Ground-space overlaps and the gap of a 5-state chain with a matrix-product ground state

On an infinite chain with the states |0⟩, |1⟩, |2⟩, |3⟩, |4⟩, Ω has amplitudes ⋯A(s₁)A(s₂)⋯, where
A(0) = [[0,1,0], [0,0,1], [0,0,0]]
A(1) = [[0,0,0], [1,0,0], [0,1,0]]
A(2) = [[0,0,0], [0,1,0], [0,0,1]]
A(3) = [[2,0,0], [0,1,0], [0,0,1]]
A(4) = [[0,0,1], [1,0,0], [0,0,0]]
In H = Σhᵢ, each h projects 2 adjacent sites on the kernel of their density matrix in Ω. Bound the bulk gap Δ.

All bounds are rounded outwards (lower ones down, upper ones up). Percentages come from the printed bounds.

The entries of A(s₁)A(s₂) give the 2-site states that occur in Ω:
(1,1): |01⟩ + |04⟩ + 4|33⟩
(1,2): |02⟩ + |03⟩ + 2|30⟩ + |41⟩
(1,3): |00⟩ + 2|34⟩ + |42⟩ + |43⟩
(2,1): 2|13⟩ + |21⟩ + |24⟩ + |31⟩ + |34⟩ + 2|43⟩
(2,2): |01⟩ + |10⟩ + |22⟩ + |23⟩ + |32⟩ + |33⟩ + |40⟩
(2,3): |02⟩ + |03⟩ + |14⟩ + |20⟩ + |30⟩ + |44⟩
(3,1): |11⟩ + |14⟩
(3,2): |12⟩ + |13⟩ + |21⟩ + |31⟩
(3,3): |10⟩ + |22⟩ + |23⟩ + |32⟩ + |33⟩
They span 9 of 25 dimensions. Products of length 2 span all 3×3 matrices and 3 sites have exactly 9 zero-energy states. So on any longer stretch those differ only by their end indices, and Ω is the infinite chain's only one.

Lower bounds. Let εₘ be the least nonzero level of m consecutive terms with open ends. Terms more than 1 apart commute, so their products are ≥ 0, and ‖h‖ ≤ 1. Squaring the block and adding its translates, as Knabe did, then gives Δ ≥ (mεₘ − 1)/(m − 1), which no length below makes positive. A semidefinite program also finds a γ for which H² − γH splits into positive m-term pieces and positive distant products, so Δ ≥ γ.
m | largest matrix | εₘ ≥ | unknowns in the program | γ | seconds
2 | 42 | 0.1089 | 51 | fails (≈ −0.46) | 0.06
3 | 209 | 0.0936 | 2301 | 0.0162 | 7

The transfer map E(X) = ΣA(s)XA(s)ᵀ is [[4,1,1], [2,2,1], [0,1,2]] on X₁₁,X₂₂,X₃₃ and [[2,1,1], [1,2,0], [0,0,2]] on X₁₂,X₂₃,X₃₁ (likewise transposed). From (x − 1)³(x − 2)³(x − 3)²(x − 5) = 0 its top eigenvalue is λ = 5, with left eigenvector L = diag(2, 1, 1) and right R = diag(4, 3, 1). The next in modulus is 3, so the correlation length is 1.96.

Inner products of n-site ground states are entries of Eⁿ, here block by block:
E²: [[18,7,7], [12,7,6], [2,4,5]]; [[5,4,4], [4,5,1], [0,0,4]]
E³: [[86,39,39], [62,32,31], [16,15,16]]; [[14,13,13], [13,14,6], [0,0,8]]
They fix δ = ‖G_XY G_YZ − G_XYZ‖, where G projects on the zero-energy states of adjacent stretches X, Y, Z. Following Fannes, Nachtergaele and Werner, cover the chain by blocks XY of m terms, s = |X| = |Z| sites apart. Each is at least εₘ(1 − G), and those projectors add up to an operator with gap at least 1 − 2δ. Averaging over the s placements gives Δ ≥ (s/m)εₘ(1 − 2δ):
2+1+2 sites: δ ≤ 0.734, no bound
2+2+2 sites: δ ≤ 0.484, Δ ≥ (2/3)·0.0936·0.032 ≥ 0.00199
Nachtergaele's martingale method instead sorts an excitation by the leftmost site Z at which it leaves the ground space. If YZ has n sites and m terms, X is infinite and δ√n < 1, then Δ ≥ εₘ(1 − δ√n)²/m:
∞+2+1 sites: δ ≤ 0.466, δ√3 ≤ 0.808, Δ ≥ 0.1089·0.192²/2 ≥ 0.00200
∞+3+1 sites: δ ≤ 0.286, δ√4 ≤ 0.572, Δ ≥ 0.0936·0.428²/3 ≥ 0.00571

One site has density matrix [[7,0,0,0,0], [0,7,0,0,4], [0,0,4,4,0], [0,0,4,36,0], [0,4,0,0,6]]/60. A single mode Σₓe^(ikx)(Oₓ − ⟨O⟩)Ω is orthogonal to Ω, so Δ is at most its energy f/S, where f and S are the Fourier sums over all x of ⟨O₀†HOₓ⟩ and of the connected Cₓ = ⟨O₀†Oₓ⟩. The 9 best distinct bounds from the |s⟩⟨t|, with k the best multiple of π/2 or π/3 for each O:
O | ⟨O⟩ | C₀, C₁, C₂ | f | k | S | Δ ≤
|1⟩⟨0| | 0 | 7/60, 1/100, 1/250 | 0.1105 − (17/429) cos k | 0 | 3/20 | 0.473
|1⟩⟨2| | 0 | 1/15, 1/100, 3/500 | 0.0539 − 0.0180 cos k | 0 | 7/60 | 0.308
|1⟩⟨3| | 0 | 3/5, 11/300, 11/500 | 0.7443 − 0.2268 cos k | 0 | 47/60 | 0.661
|3⟩⟨0| | 0 | 7/60, 13/300, 11/500 | 0.0826 − 0.00487 cos k | 0 | 37/120 | 0.253
|3⟩⟨1| | 0 | 7/60, 11/300, 11/500 | 0.1008 − 0.01203 cos k | 0 | 3/10 | 0.296
|3⟩⟨2| | 1/15 | 14/225, 2/225, 4/1125 | 0.0736 − 0.0122 cos k | 0 | 62/675 | 0.669
|3⟩⟨3| | 3/5 | 6/25, 2/25, 4/125 | 0.221 + 0.00609 cos k | 0 | 38/75 | 0.449
|3⟩⟨4| | 0 | 1/10, 1/25, 1/60 | 0.0742 + 0.00353 cos k | 0 | 179/720 | 0.313
|4⟩⟨3| | 0 | 3/5, 1/25, 1/60 | 0.5927 − 0.1662 cos k | 0 | 539/720 | 0.570
Optimizing a plane wave of one tensor that replaces the A's on 1, 2, 3 sites (36, 180, 900 parameters, 6 s) gives Δ ≤ 0.0669, 0.0605, 0.0593 at k = 0.

So 0.0162 ≤ Δ ≤ 0.0593, a width of 73% of the upper bound. Overlapping blocks reach 3.4% of the upper bound, and the martingale method 9.6%.